Lower bounds from smaller clusters, for charges (+2, +1, −1, −1, −1) of masses (3, 1, 1, 1, 1)

Five point charges move in continuous three-dimensional space, with H = Σ pᵢ²/2mᵢ + Σᵢ<ⱼ qᵢqⱼ/rᵢⱼ and ħ = 1. Particles 1 to 5 have charges +2, +1, −1, −1, −1 and masses 3, 1, 1, 1, 1. E is the bottom of the spectrum, at zero total momentum. No exclusion principle is imposed, as if identical particles were bosons or all had different internal states. Labels such as 13 name groups of particles. Bound E by splitting H.

Bounds are rounded outwards (lower ones down, upper ones up). Gaps, and percentages of them, come from the printed numbers.

If H is split into pieces, E is at least the sum of their ground energies. An attraction −g/r with kinetic energy νk²/2, where the momentum k is conjugate to the separation, has the ground energy −g²/(2ν). An isolated pair has ν = 1/mᵢ + 1/mⱼ:
attracting pairs | g | ν | energy alone
13, 14, 15 | 2 | 4/3 | −1.5
23, 24, 25 | 1 | 2 | −0.25

Drop the repulsions (12, 34, 35, 45) and divide each particle's kinetic energy equally among its attractions. Rounded down, the pairs get ν₁₃ = ν₁₄ = ν₁₅ = 11/18; ν₂₃ = ν₂₄ = ν₂₅ = 5/6, so E ≥ −½[3 × 4/(11/18) + 3 × 1/(5/6)] ≥ −11.6182. Better, particle 1 gives 1/3 to 13, 1/3 to 14 and 1/3 to 15; 2 gives 1/3 to 23, 1/3 to 24 and 1/3 to 25; 3 gives 0.85 to 13 and 0.15 to 23; 4 gives 0.85 to 14 and 0.15 to 24; 5 gives 0.85 to 15 and 0.15 to 25. Then ν₁₃ = ν₁₄ = ν₁₅ = 0.9611; ν₂₃ = ν₂₄ = ν₂₅ = 0.4833, and E ≥ −½[3 × 4/0.9611 + 3 × 1/0.4833] ≥ −9.3466.

At zero total momentum p₁ can be eliminated, and any combination Σcₙpₙ with cⱼ − cᵢ = 1 (and c₁ = 0) is conjugate to the separation of i and j. A semidefinite program picks
k₁₃ = 0.293p₂ + p₃ + 0.148p₄ + 0.148p₅, ν₁₃ = 1.169
k₁₄ = 0.293p₂ + 0.148p₃ + p₄ + 0.148p₅, ν₁₄ = 1.169
k₁₅ = 0.293p₂ + 0.148p₃ + 0.148p₄ + p₅, ν₁₅ = 1.169
k₂₃ = −0.645p₂ + 0.355p₃ − 0.073p₄ − 0.073p₅, ν₂₃ = 0.825
k₂₄ = −0.645p₂ − 0.073p₃ + 0.355p₄ − 0.073p₅, ν₂₄ = 0.825
k₂₅ = −0.645p₂ − 0.073p₃ − 0.073p₄ + 0.355p₅, ν₂₅ = 0.825
To three decimals, Σνk² is 1.331p₂² + 1.333p₃² + 1.333p₄² + 1.333p₅² + 0.665p₂·p₃ + 0.665p₂·p₄ + 0.665p₂·p₅ + 0.667p₃·p₄ + 0.667p₃·p₅ + 0.667p₄·p₅, and twice the kinetic energy is 1.333p₂² + 1.333p₃² + 1.333p₄² + 1.333p₅² + 0.667p₂·p₃ + 0.667p₂·p₄ + 0.667p₂·p₅ + 0.667p₃·p₄ + 0.667p₃·p₅ + 0.667p₄·p₅. Unrounded, the latter minus the former is positive semidefinite. So E ≥ −½[3 × 4/1.169 + 3 × 1/0.825] ≥ −6.9508.

A triple can also keep part of a repulsion. Each takes a positive part of the kinetic form, which fixes its three ν (rounded here, with their shares of the isolated values; the rest of each is spent in triples that lack that pair). Its energy is at least inf (hφ)/φ for its Hamiltonian h and any φ > 0 (Barta). Here log φ is a polynomial of 255 terms in compactified distances, and Bernstein expansions verify the infimum. With optimized shares:
134 (and likewise 135, 145): potential −0.77/r₁₃ − 0.77/r₁₄ + 0.84/r₃₄, with ν₁₃ = 0.4763 (36%), ν₁₄ = 0.4763 (36%), ν₃₄ = 0.3549 (18%). Its pair 13 alone would have −0.6224, and the triple is above −0.62966.
234 (and likewise 235, 245): potential −0.145/r₂₃ − 0.145/r₂₄ + 0.16/r₃₄, with ν₂₃ = 0.2200 (11%), ν₂₄ = 0.2200 (11%), ν₃₄ < 0.0001. Its pair 23 alone would have −0.04778, and the triple is above −0.05322.
123 (and likewise 124, 125): potential −0.46/r₁₃ − 0.71/r₂₃ + (2/3)/r₁₂, with ν₁₃ = 0.3718 (28%), ν₂₃ = 0.8147 (41%), ν₁₂ = 0.1147 (8.6%). Its pair 23 alone would have −0.3094, and the triple is above −0.31175.
So E ≥ −3 × 0.62966 − 3 × 0.05322 − 3 × 0.31175 ≥ −2.9839.

From above, 300 correlated Gaussians give E ≤ −2.5384, in ball arithmetic. Relative to that energy:
pieces | E ≥ | gap | seconds
pairs, equal shares | −11.6182 | 358% | –
pairs, tuned shares | −9.3466 | 268% | –
pairs, mixed momenta | −6.9508 | 174% | 0.02
triples | −2.9839 | 18% | 68
Thus −2.9839 ≤ E ≤ −2.5384, from the row for triples. Triples close 90% of the gap that pairs leave.

The rest is uncertified. The triples' own trial energies add up to −2.9525, so up to about 7.0% of their gap comes from bounding them, and the rest from the splitting. With the repulsions dropped, the best triples would give about −6.77. In the Gaussian state the repulsion is 0.778 (12) and 1.70 (34, 35, 45), or 56% of the pairs' gap of 4.4124. Each triple's mean in that state exceeds its bound. The last column is the loss, relative to |E|, of the best splitting without that triple and its copies.
triple | mean | excess, over all copies | loss without it
134 (×3) | −0.57557 | 0.16227 | 71%
234 (×3) | −0.00259 | 0.15189 | 6.2%
123 (×3) | −0.26799 | 0.13128 | 46%

The relaxations' optimal ⟨1/r⟩, beside the Gaussian state's:
pairs | coupling | pairs' optimum | triples' optimum | Gaussians
12 | +2 | dropped | 0.30 | 0.389
13, 14, 15 | −2 | 1.71 | 0.97 | 1.05
23, 24, 25 | −1 | 1.21 | 0.53 | 0.429
34, 35, 45 | +1 | dropped | 0.29 | 0.568